Sharing out the kinetic energy in HeH₁₀¹¹⁺ as a capped pentagonal prism

Nuclei 1–5 (charge 1) are at height z = 0.3, 0.425 from the z axis, at azimuths 0°, 72°, …, 288°; nuclei 6–10 (charge 1) are at height z = −0.3, 0.425 from the z axis, at azimuths 0°, 72°, …, 288°; nucleus 11 (charge 2) is at (0,0,0.7). They are held fixed. An electron in ℝ³, at distances r₁, …, r₁₁ from them, has H = −½Δ − 1/r₁ − … − 1/r₁₀ − 2/r₁₁ in atomic units. How well do fragments of fewer than 11 nuclei bound its ground energy E from below?

Bounds are rounded outwards (lower ones down, upper ones up). Gaps, and the percentages of them closed, come from the printed bounds.

The point group C₅v makes the sites within {1–5} and {6–10} equivalent. The distances are
site | to 1–5 | to 6–10 | to 11
1 | 0.4996 (×2), 0.808 (×2) | 0.6, 0.781 (×2), 1.01 (×2) | 0.584
6 | 0.6, 0.781 (×2), 1.01 (×2) | 0.4996 (×2), 0.808 (×2) | 1.09
11 | 0.584 (×5) | 1.09 (×5) | –

If H is an average of Hamiltonians with charges on fewer sites, E is at least the average of their ground energies, since H's ground state is a trial state for each of these fragments. If each fragment's weight is shared among its images under C₅v, it's enough to match the total charges 5 on {1–5}, 5 on {6–10} and 2 on {11}. Single atoms do best with charge 12 each and the weights 5/12, 5/12 and 1/6, which gives E ≥ −72. For more sites, a search with linear programs picks weights, and charges in steps of 0.5. Beyond pairs it skips some sets of sites, favouring the most spread out. Pairs are certified in spheroidal coordinates, larger fragments by Birman–Schwinger.

With nearest-neighbour pairs:
−½Δ − 6/r₁ − 6/r₂ (sites 0.4996 apart) ≥ −32.81, weight 1/4
−½Δ − 6/r₁ − 6/r₁₁ (sites 0.584 apart) ≥ −30.47, weight 1/3
−½Δ − 6/r₆ − 6/r₇ (sites 0.4996 apart) ≥ −32.81, weight 5/12
The charges add up: (1/4)(12) + (1/3)(6) = 5 on {1–5}; (5/12)(12) = 5 on {6–10}; (1/3)(6) = 2 on {11}. So E ≥ −(1/4)(32.81) − (1/3)(30.47) − (5/12)(32.81) ≥ −32.03.

With all pairs:
−½Δ − 6/r₁ − 6/r₃ (sites 0.808 apart) ≥ −26.40, weight 1/6
−½Δ − 6/r₁ − 6/r₈ (sites 1.01 apart) ≥ −24.38, weight 1/2
−½Δ − 6/r₆ − 6/r₁₁ (sites 1.09 apart) ≥ −23.82, weight 1/3
The charges add up: (1/6)(12) + (1/2)(6) = 5 on {1–5}; (1/2)(6) + (1/3)(6) = 5 on {6–10}; (1/3)(6) = 2 on {11}. So E ≥ −(1/6)(26.40) − (1/2)(24.38) − (1/3)(23.82) ≥ −24.53.

With triples:
−½Δ − 4/r₁ − 3.5/r₃ − 3.5/r₉ (sites 0.808, 1.01, 0.781 apart) ≥ −17.35, weight 19/123
−½Δ − 4.5/r₁ − 4/r₃ − 4/r₉ ≥ −20.64, weight 14/41
−½Δ − 3.5/r₁ − 4.5/r₈ − 3.5/r₁₁ (sites 1.01, 0.584, 1.09 apart) ≥ −18.24, weight 11/41
−½Δ − 4/r₆ − 4/r₈ − 4.5/r₁₁ (sites 0.808, 1.09, 1.09 apart) ≥ −18.80, weight 29/123
The charges add up: (19/123)(7.5) + (14/41)(8.5) + (11/41)(3.5) = 5 on {1–5}; (19/123)(3.5) + (14/41)(4) + (11/41)(4.5) + (29/123)(8) = 5 on {6–10}; (11/41)(3.5) + (29/123)(4.5) = 2 on {11}. So E ≥ −(19/123)(17.35) − (14/41)(20.64) − (11/41)(18.24) − (29/123)(18.80) ≥ −19.06.

With quadruples:
−½Δ − 4/r₁ − 3.5/r₃ − 0.5/r₇ − 3/r₉ (sites 0.808, 0.781, 1.01, 0.781, 0.781, 0.808 apart) ≥ −17.31, weight 4/9
−½Δ − 3/r₁ − 2.5/r₇ − 3.5/r₉ − 3.5/r₁₁ (sites 0.781, 1.01, 0.584, 0.808, 1.09, 1.09 apart) ≥ −18.63, weight 4/9
−½Δ − 3/r₁ − 3/r₇ − 4/r₉ − 4/r₁₁ ≥ −21.32, weight 1/9
The charges add up: (4/9)(7.5) + (4/9)(3) + (1/9)(3) = 5 on {1–5}; (4/9)(3.5) + (4/9)(6) + (1/9)(7) = 5 on {6–10}; (4/9)(3.5) + (1/9)(4) = 2 on {11}. So E ≥ −(4/9)(17.31) − (4/9)(18.63) − (1/9)(21.32) ≥ −18.35.

All 11 nuclei together, with 14 Sturmian shells each, give −16.8191 ≤ E ≤ −16.8147 in 2.5 s. Gaps are measured from −16.8147.
fragments | site sets tried | lower | gap/(−E) | previous gap closed | added time
atoms | 3 | −72 | 328% | – | –
nearest-neighbour pairs | 3 | −32.03 | 90% | 72% | 0.1 s
all pairs | 9 | −24.53 | 46% | 49% | 0.4 s
triples | 8 | −19.06 | 13% | 71% | 12 s
quadruples | 6 | −18.35 | 9.1% | 32% | 27 s

By weight, the chosen pairs are 1.00 apart, against 0.770 over all 55 pairs. Searching again without one pair and its equivalents takes −24.53 to −26.73 for {6,11}, −25.54 for {1,8} and −25.31 for {1,3}. The pair bound lets each fragment choose its own state, with these uncertified moments:
state | ⟨−½Δ⟩ | ⟨1/r⟩ at 1–5 | ⟨1/r⟩ at 6–10 | ⟨1/r⟩ at 11
{1,3}, charges 6, 6 | 15.8 | 3.52 | – | –
{1,8}, charges 6, 6 | 16.5 | 3.41 | 3.41 | –
{6,11}, charges 6, 6 | 16.8 | – | 3.39 | 3.39
all 11 | 3.9 | 1.91 | 1.48 | 1.91
On average they pay 16.5 of kinetic energy for 41.0 of attraction, where the real state pays 3.9 for 20.7.